Critical couplings of the finite-range well 2 − r⁴ in two dimensions, from Birman–Schwinger traces

In the continuum in two dimensions, H = −∇² − g v(r) (ħ = 1, mass ½), with v(r) = 2 − r⁴ for r < 1 and v = 0 beyond. Bound states with |m| = 1 appear at couplings g₁ < g₂ < …. Bound the first two from the sums Tₙ = Σⱼ gⱼ⁻ⁿ, then repeat for |m| = 2 and for |m| = 3.

Bounds are rounded outwards (lower ones down, upper ones up). Percentages come from the printed numbers.

At zero energy the radial function is r f, with f″ + 3f′/r = −g v f and f(0) = 1. It joins 1/r at r = 1 when the Jost function D(g) = f(1) + f′(1)/2 vanishes. In f = Σ(−g)ⁿfₙ, with f₀ = 1, the step from v fₙ to fₙ₊₁ turns r^p into r^(p+2)/((p + 2)(p + 4)). With D = Σ(−g)ⁿdₙ, so that dₙ₊₁ = ∫₀¹ r v fₙ dr/2:

v f₀ = 2 − r⁴
f₁ = r²/4 − r⁶/48
d₁ = 1/2 − 1/12 = 5/12 ≈ 0.4166667
v f₁ = r²/2 − 7r⁶/24 + r¹⁰/48
f₂ = r⁴/48 − 7r⁸/1920 + r¹²/8064
d₂ = 1/16 − 7/384 + 1/1152 = 13/288 ≈ 0.04513889
v f₂ = r⁴/24 − 9r⁸/320 + 157r¹²/40320 − r¹⁶/8064
f₃ = r⁶/1152 − 3r¹⁰/12800 + 157r¹⁴/9031680 − r¹⁸/2903040
d₃ = 1/288 − 9/6400 + 157/1128960 − 1/290304 = 13981/6350400 ≈ 0.002201594
d₄ ≈ 0.00006077276, d₅ ≈ 1.077366×10⁻⁶, d₆ ≈ 1.329215×10⁻⁸

Decimals are shown rounded, and later steps use unrounded values. D is the determinant Π(1 − g/gⱼ) of a positive kernel, so T₁ = d₁, T₂ = d₁T₁ − 2d₂, and so on by Newton's identities:

T₂ = 25/144 − 13/144 = 1/12 ≈ 0.08333333
T₃ = 5/144 − 65/3456 + 13981/2116800 = 3531/156800 ≈ 0.02251913
T₄ = 1177/125440 − 13/3456 + 13981/15240960 − 1185581/4877107200 = 487373/77414400 ≈ 0.006295638
T₅ ≈ 0.001770225, T₆ ≈ 0.0004982983

Positivity means Tₙ^(−1/n) < g₁ < Tₙ₋₁/Tₙ. By Bonferroni's inequalities, the first zero of D cut off at order n is a lower bound for odd n and an upper one for even n. A validated node count gives 3.55159348 < g₁ < 3.55159349, and brackets give each printed bound's relative error, from the middle of that interval.

n | Tₙ^(−1/n) | Tₙ₋₁/Tₙ | zero at order n
1 | 2.40 (32%) | none | 2.40 (32%)
2 | 3.464 (2.5%) | 5.00 (41%) | none
3 | 3.541 (0.30%) | 3.71 (4.5%) | 3.501 (1.4%)
4 | 3.5500 (0.045%) | 3.577 (0.72%) | 3.5551 (0.099%)
5 | 3.55135 (0.0069%) | 3.5565 (0.14%) | 3.55144 (0.0043%)
6 | 3.551554 (0.0011%) | 3.55255 (0.027%) | 3.5515985 (0.00014%)

Four traces also define a 2×2 Ritz problem, (T₁ − gT₂)(T₃ − gT₄) = (T₂ − gT₃)², or g² − 42.60101g + 139.1447 = 0. Its roots G₁ ≈ 3.56447 and G₂ ≈ 39.037 give g₁ ≤ 3.565, 1.9 times closer than T₃/T₄, and g₂ ≤ 39.1. Taking G₂⁻⁴ ≈ 4.31×10⁻⁷ out of T₄ raises that trace's bound from 3.550095 to g₁ ≥ 3.550156, which removes 4.1% of its error. Taking G₁⁻² ≈ 0.078706 out of T₂ gives g₂ ≥ 14.7, which is 17% below the node count's g₂ ≈ 17.661.

For |m| = 2, the divisor is (p + 2)(p + 6) and D = f(1) + f′(1)/4:
v f₀ = 2 − r⁴
f₁ = r²/6 − r⁶/60
d₁ = 1/4 − 1/24 = 5/24 ≈ 0.2083333
v f₁ = r²/3 − r⁶/5 + r¹⁰/60
f₂ = r⁴/96 − r⁸/480 + r¹²/11520
d₂ = 1/48 − 1/160 + 1/2880 = 43/2880 ≈ 0.01493056
v f₂ = r⁴/48 − 7r⁸/480 + 13r¹²/5760 − r¹⁶/11520
f₃ = r⁶/2880 − r¹⁰/9600 + 13r¹⁴/1451520 − r¹⁸/4561920
d₃ = 1/1152 − 7/19200 + 13/322560 − 1/829440 = 15751/29030400 ≈ 0.0005425692
d₄ = 36541/3065610240
T₂ = 25/576 − 43/1440 = 13/960 ≈ 0.01354167
T₃ = 13/4608 − 43/13824 + 15751/9676800 = 1439/1075200 ≈ 0.001338356
T₄ = 1439/5160960 − 559/2764800 + 15751/139345920 − 36541/766402560 = 2879/20275200 ≈ 0.0001419961
Then g² − 87.02891g + 724.9069 = 0, so 9.161 ≤ g₁ ≤ 9.33 and, from T₂, 22.0 ≤ g₂ ≤ 77.7.

For |m| = 3, the divisor is (p + 2)(p + 8) and D = f(1) + f′(1)/6:
v f₀ = 2 − r⁴
f₁ = r²/8 − r⁶/72
d₁ = 1/6 − 1/36 = 5/36 ≈ 0.1388889
v f₁ = r²/4 − 11r⁶/72 + r¹⁰/72
f₂ = r⁴/160 − 11r⁸/8064 + r¹²/15552
d₂ = 1/96 − 11/3456 + 1/5184 = 77/10368 ≈ 0.007426698
v f₂ = r⁴/80 − 181r⁸/20160 + 325r¹²/217728 − r¹⁶/15552
f₃ = r⁶/5760 − 181r¹⁰/3225600 + 65r¹⁴/12192768 − r¹⁸/6718464
d₃ = 1/2880 − 181/1209600 + 325/18289152 − 1/1679616 = 883753/4115059200 ≈ 0.0002147607
d₄ ≈ 3.913527×10⁻⁶
T₂ = 25/1296 − 77/5184 = 23/5184 ≈ 0.004436728
T₃ = 115/186624 − 385/373248 + 883753/1371686400 = 19633/85730400 ≈ 0.0002290086
T₄ ≈ 0.00003180675 − 0.00003295024 + 0.00002982788 − 0.00001565411 ≈ 0.00001303028
Then g² − 147.8913g + 2258.713 = 0, so 16.64 ≤ g₁ ≤ 17.30 and, from T₃, 30.3 ≤ g₂ ≤ 130.6.

In these two cases node counts give g₁ ≈ 9.1860 and 16.762, and g₂ ≈ 28.766 and 41.761, so g₂/g₁ goes from 4.97 to 3.13 and 2.49. Bargmann's 1/T₁ now falls short of g₁ by 48% and 57%, and T₂^(−1/2) by 6.5% and 10%. These intervals don't order the second |m| = 1 level and the first |m| = 3 level, which the node count puts at g ≈ 17.661 and 16.762.